7 + 5 unequal charges on the sphere S² with the long-range repulsion −r

12 classical particles lie on the unit sphere in ℝ³: 7 of kind A with charge q = 1 and 5 of kind B with charge q = 3. A pair at chord distance r has the energy qq′ times −r. Enclose the lowest total energy E₀.

Bounds are rounded outwards (lower ones down, upper ones up). Unless stated otherwise, gaps come from the printed bounds.

With t = x·y = 1 − r²/2, two unit charges have f(t) = −(2 − 2t)^(1/2). The zonal polynomials of S² are P₁ = t, P₂ = (3t² − 1)/2, P₃ = (5t³ − 3t)/2, P₄ = (35t⁴ − 30t² + 3)/8, … By the addition theorem, Σ_ij z_i z_j P_k(t_ij) ≥ 0 for any weights z.

First take z = q. Then any h = Σ c_k P_k ≤ f with c₁, c₂, … ≥ 0 gives E₀ ≥ [484c₀ − 52h(1)]/2, as Σq = 22 and Σq² = 52. That is the Delsarte–Yudin problem for M = 121/13 ≈ 9.308 equal particles. If their low multipoles vanished, a particle's partners would have Σ t^j = M⟨t^j⟩ − 1, with the uniform average ⟨t^j⟩, that is −1, 2.1026, −1, 0.8615, −1, … The best h of degree m touches f at the nodes t of their Gauss or Radau rule, with weights w, and proves 26 Σ w f. The table uses the unrounded t and w.
m | t (w) | f(t) | lower bound
1 | −0.120 (8.31) | −1.497 | −323.34
2 | −1 (1.96), 0.151 (6.35) | −2.000, −1.303 | −316.96
3 | −0.682 (3.58), 0.305 (4.73) | −1.834, −1.179 | −315.657
4 | −1 (0.24), −0.639 (3.45), 0.313 (4.62) | −2.000, −1.810, −1.172 | −315.626

A single h touches f at the same t for all pairs, whatever their charges. Instead give pairs of the kinds a and b their own h_ab = c_ab + Σ G_k[a, b] P_k ≤ f. If the matrices G_k are positive semidefinite, each multipole term T_k = ½ Σ_ij q_i q_j G_k[a_i, a_j] P_k(t_ij) is nonnegative, and E is a constant plus Σ_pairs qq′(f − h_ab) + Σ T_k. A certificate of degree 4, checked in interval arithmetic, is
h_AA = −1.34201 + 0.7848 P₁ + 0.1668 P₂ + 0.0626 P₃ + 0.0226 P₄
h_AB = −1.34759 + 0.7628 P₁ + 0.1399 P₂ + 0.0365 P₃ + 0.0057 P₄
h_BB = −1.35622 + 0.7415 P₁ + 0.1174 P₂ + 0.0213 P₃ + 0.0015 P₄
The G_k pass an exact positivity test, with determinants 6.5×10⁻⁵, 1.0×10⁻⁵, 1.1×10⁻⁶, 1.4×10⁻⁶. The constant is qq′c_ab for each pair, less ½q² Σ_k G_k[a, a] for each particle:
E₀ ≥ 21 × (−1.34201) + 105 × (−1.34759) + 90 × (−1.35622) − 3.5 × 1.0368 − 22.5 × 0.8817 = −315.20601.

Semidefinite programs give the best certificates. The middle columns are the dual optimum's nearest shell with at least 0.05 partners, as t (partners), and are uncertified.
degree | A around A | A around B | B around B | lower bound | seconds
1 | 0.026 (6) | −0.081 (7) | −0.2 (4) | −323.15 | 0.04
2 | 0.367 (5.39) | 0.204 (4.87) | 0.017 (3.33) | −316.74 | 0.07
4 | 0.695 (3.03) | 0.361 (3.52) | 0.099 (2.86) | −315.196 | 0.1
5 | 0.7 (3.01) | 0.394 (3) | 0.101 (3) | −315.1454 | 0.1
9 | 0.717 (3.18) | 0.411 (2.23) | 0.127 (3.12) | −315.1043 | 0.3
16 | 0.717 (3.18) | 0.411 (2.23) | 0.127 (3.11) | −315.1041 | 0.6

The best of 800 numerical descents (point group Cs) has its nearest pairs in these ranges (up to four in a row).
pairs | t (partners) | energy of all such pairs
A around A | 0.79 to 0.76 (1.43), 0.69 to 0.64 (0.86), 0.46 to 0.41 (1.14), 0.35 (0.29) | −23.75406
A around B | 0.49 to 0.31 (2.6), −0.17 (0.8), −0.29 (0.4), −0.38 to −0.41 (0.6) | −157.64511
B around B | 0.18 to 0.08 (2.8), −0.47 (0.4), −0.92 (0.8) | −133.65971
So −315.1041 ≤ E₀ ≤ −315.0588. Relative to the correlation energy (the 27.06 saved over random positions), the gap is 2.1% with a single h of degree 4, and with matrices 30% at degree 1, 6.2% at 2, 0.51% at 4, 0.32% at 5, 0.17% at 9 and 0.17% at 16.

From unrounded values, the last gap comes from T₆ (19%), f − h on AA pairs (16%), f − h on BB pairs (15%), f − h on AB pairs (13%) and other terms, each no larger (37% in all). In the degree-16 certificate, the top eigenvectors of G₁, G₂, …, times the charges, weight a B 2.9, 2.44, 1.59, 0.5 times as much as an A, against the charge ratio 3.